Ground-state bootstrap of two coupled Kerr oscillators with two-photon driving

Bosonic modes a and b have, with no cut-off on the number of quanta,
  H = a†²a² − 2a†a − 3(a†² + a²) + b†²b² − 2b†b − 3(b†² + b²) + a†b†ab.
Bound its lowest eigenvalue E₀ on both sides.

Bounds, including derived ones, are rounded outwards (lower ones down, upper ones up). Widths and growth factors come from the printed numbers, and keep two significant digits.

Means are taken in a ground state, averaged over b → −b, a → −a, (a, b) → (b, a) and complex conjugation, so they are real. The equations of motion are
  [a, H] = 2a†a² + b†ab − 6a† − 2a
  [b, H] = a†ab + 2b†b² − 6b† − 2b
Stationarity, ⟨[O, H]⟩ = 0, gives
  O = a²: 4⟨a†a³⟩ + 2⟨b†a²b⟩ − 2⟨a²⟩ − 12⟨a†a⟩ − 6 = 0
  O = b²: 2⟨a†ab²⟩ + 4⟨b†b³⟩ − 2⟨b²⟩ − 12⟨b†b⟩ − 6 = 0
No operator lowers the ground energy, so ⟨O†[H, O]⟩ ≥ 0:
  O = a: −2⟨a†²a²⟩ − ⟨a†b†ab⟩ + 6⟨a²⟩ + 2⟨a†a⟩ ≥ 0
  O = a†: 2⟨a†²a²⟩ + ⟨a†b†ab⟩ − 6⟨a²⟩ + 2⟨a†a⟩ + ⟨b†b⟩ − 2 ≥ 0
  O = a†a: 12⟨a²⟩ ≥ 0
  O = a†b: ⟨a†²b†a²b⟩ − ⟨a†b†²ab²⟩ − 6⟨b†a²b⟩ + 6⟨a†ab²⟩ + 2⟨a†b†ab⟩ − ⟨b†²b²⟩ + 6⟨b²⟩ ≥ 0

For a short certificate, H equals −23.4 + Σ v†Gv, where the positive pivots of G's Gaussian elimination show that it is a sum of squares:
  v = (b², a², b†b, a†a, 1), G = [0.86, 0, 0, 0.229, −3; 0, 0.847, 0.166, 0, −2.834; 0, 0.166, 0.14, 0.097, −1.139; 0.229, 0, 0.097, 0.153, −1.339; −3, −2.834, −1.139, −1.339, 23.262], pivots ≈ 0.86, 0.85, 0.11, 0.0045, 0.11
    v†Gv = a†²a² + 0.166(a†²b†b + b†a²b) + 0.229(a†b†²a + a†ab²) + 0.194a†b†ab + b†²b² − 2.834(a†² + a²) − 2.525a†a − 3(b†² + b²) − 2.138b†b + 23.262
  v = (ab, b†a, a†b†), G = [0.281, −0.229, 0; −0.229, 0.387, −0.166; 0, −0.166, 0.138], pivots ≈ 0.28, 0.20, 4.8×10⁻⁴
    v†Gv = −0.166(a†²b†b + b†a²b) − 0.229(a†b†²a + a†ab²) + 0.806a†b†ab − 0.166(a†² + a²) + 0.525a†a + 0.138b†b + 0.138
So E₀ ≥ −23.4.

By themselves, squares O†O with O above degree 2 add nothing, since their leading terms can't cancel. They count in the rows that impose both ⟨O†O⟩ ≥ 0 and ⟨O†[H, O]⟩ ≥ 0. The table has the least and greatest ⟨H⟩ that the constraints allow, for all O up to a degree, from exactly checked semidefinite duals. The width between them is relative to 0.583, the best upper bound's gain over the best coherent state, whose energy is about −21.333.

constraints | free moments | lower | upper | width | seconds
squares only | 9 | −22.461 | none | — | 0.04
both, degree 2 | 12 | −22.461 | −11.916 | 18 | 0.1
both, degree 3 | 25 | −22.051 | −20.891 | 2.0 | 0.2
both, degree 4 | 43 | −21.9198 | −21.766 | 0.26 | 0.5
both, degree 5 | 69 | −21.91618067 | −21.811 | 0.18 | 3
both, degree 6 | 101 | −21.916180158 | −21.9161763 | 6.6×10⁻⁶ | 19

A trial state with 30 oscillator states a mode gives E₀ ≤ −21.916180156. With constraints left out at degree 5, each bound's distance from the opposite end of the best interval, [−21.916180158, −21.916180156], grows by the factor in brackets:

restriction | lower | upper
O above degree 2 only annihilates | −22.304 (×7.5×10⁵) | −20.785 (×11)
O above degree 2 has at most one creation operator | −21.9199 (×7200) | −21.731 (×1.8)
no O above degree 2 mixes modes | −22.089 (×3.4×10⁵) | −20.132 (×17)
⟨O†[H, O]⟩ ≥ 0 only to degree 4, stationarity kept | −21.9161820 (×3.6) | −21.785 (×1.2)
⟨O†O⟩ only to degree 4 | −21.9161832 (×5.9) | −21.802 (×1.1)

With ⟨H⟩ at most the trial state's energy, the constraints bound other means, beside uncertified values.

mean of | certified at degree 5 | an optimum with squares only
a†a | [2.59608, 2.59609] | 2.57
a†²a² | [7.67322, 7.67323] | 8.11
a†² + a² | [5.40883, 5.40884] | 5.61
a†b†ab | [5.57471, 5.57473] | 5.24

The best coherent state, rounded to a = 1.6 and b = 1.6, gives E₀ ≤ −21.299. The ratio ⟨a†²a²⟩/⟨a†a⟩² is in [1.1385, 1.1386], so the quanta are bunched. The variance of i(a† − a) is in [0.7833, 0.7834], below the vacuum's 1. The covariance of a†a and b†b is negative, in [−1.16498, −1.16490].